Is there a gap in a qutrit chain with the moves 01 ↔ 10 and 02 ↔ 11?

Each site of an infinite chain has the states |0⟩, |1⟩, |2⟩, and H = Σhᵢ, where hᵢ acts on 2 consecutive sites as P₁ + P₂ + 2P₃, with orthogonal projectors on
P₁: 3|01⟩ − |10⟩
P₂: 2|02⟩ − |11⟩
P₃: the span of |20⟩, |22⟩
Bound Δ, the infimum of the positive spectrum over all finite defects and domain walls between zero-energy states.

All bounds are rounded outwards (lower ones down, upper ones up). The percentage width comes from the printed bounds.

The moves conserve the count N(1) + 2N(2). Up to period 3, the repeating patterns on which no term acts are 0 and 12.

Upper bounds. H maps a finite defect in such patterns only to other shapes and positions of it, and any positive level among these is at least Δ (z is the Bloch phase per step, tried at ±1). A search of hundreds of defects for low levels gave these examples:
- …2121 12 000… and …1212 022 000… form a closed class, which stays in place. On it 5H = [[11,−2], [−2,34]]. Here the lowest level is (45 − √545)/10 ≤ 2.166.
- …000 1 000… only hops, in steps of 1. On it 10H = 10 − 3z − 3z⁻¹. At z = 1 this is 2/5.
- …2121 1212… and …1212 02 2121… form a closed class, which stays in place. On it 5H = [[1,−2], [−2,24]]. Here the lowest level is (25 − √545)/10 ≤ 0.1655.
- …2121 000… reaches more than 1000 shapes. Keeping 3, 10, 40, 200, 1000 of them, always adding the narrowest neighbour (widths up to 3, 10, 40, 200, 1000), and minimizing ⟨H²⟩/⟨H⟩, which ignores zero modes, gives Δ ≤ 0.06912, 0.0689656, 0.0689656, 0.0689656, 0.0689656.

On 3 sites, h₁+h₂ splits the strings on which it acts into connected classes:
001 010 100: [[9,−3,0], [−3,10,−3], [0,−3,1]]/10, eigenvalues 0, 7/10, 13/10
002 011 020 101 110: [[8,−4,0,0,0], [−4,11,0,−3,0], [0,0,28,0,−4], [0,−3,0,10,−3], [0,0,−4,−3,3]]/10, characteristic polynomial 2500x⁵ − 15000x⁴ + 30275x³ − 25100x² + 7964x − 648, eigenvalues 0.121, 0.486, 1.01, 1.52, …
012 021 102 111: [[9,0,−3,0], [0,8,0,−4], [−3,0,9,−4], [0,−4,−4,4]]/10, characteristic polynomial x(x − 1)(25x² − 50x + 22), eigenvalues 0, (5 − √3)/5, 1, (5 + √3)/5
022 112 (and 1 more with this spectrum): [[14,−2], [−2,1]]/5, characteristic polynomial 5x² − 15x + 2, eigenvalues (15 − √185)/10, (15 + √185)/10
120 (and 3 more with this spectrum): 2
201 210: [[29,−3], [−3,1]]/10, characteristic polynomial 5x² − 15x + 1, eigenvalues (15 − √205)/10, (15 + √205)/10
220 (and 1 more with this spectrum): 4

Lower bounds. Let εₘ be the least nonzero level of m consecutive terms with open ends. Terms more than 1 apart commute, so their products are ≥ 0, and ‖h‖ ≤ 2. Squaring the block and adding its translates, as Knabe did, then gives Δ ≥ (mεₘ − 2)/(m − 1), which no length below makes positive. More flexibly, a semidefinite program makes Σᵢⱼhᵢhⱼ/(m − |i − j|) − γΣhᵢ/m + Y⊗1 − 1⊗Y ≥ 0 on the block, where Y acts on the excited states of m − 1 terms, within each class of strings that they connect. Over all translates Y cancels and only distant products are missing, so H² ≥ γH and Δ ≥ γ.
m | largest matrix | εₘ ≥ | in the class of | unknowns in Y | γ | seconds
2 | 5 | 0.0682 | 201 | 4 | fails (≈ −1.1) | 0.03
3 | 12 | 0.0284 | 0022 | 39 | fails (≈ −0.21) | 0.07
4 | 30 | 0.0541 | 00122 | 251 | 0.068891 | 0.5
5 | 76 | 0.0682 | 121201 | 1551 | 0.0689649 | 3
6 | 196 | 0.0682 | 2121201 | – | not run | 0.2

What mattered at m = 5. Each version of that inequality is limited by a worst block state (uncertified), whose products at distance 0, 1, … add up to about the best γ, in units of its energy. With Y = 0 it has ≈0, ≈0, ≈0, 36, 64% of its energy on successive terms, whereas Y forces equal shares.
version | % of its energy in the leading parts of h | products by distance | γ
Y = 0 | P₁: 64, P₃: 36 | 1.357, −1.607, ≈0, ≈0, ≈0 | none
no products beyond distance 1 | P₂: 59, P₃: 37, P₁: 4 | 1.367, −1.751 | none
full | P₁: 69, P₃: 31 | 1.3103, −1.2709, 0.0292, 0.0003, ≈0 | 0.0689649

So 0.0689649 ≤ Δ ≤ 0.0689656, a width of 0.0010% of the upper bound.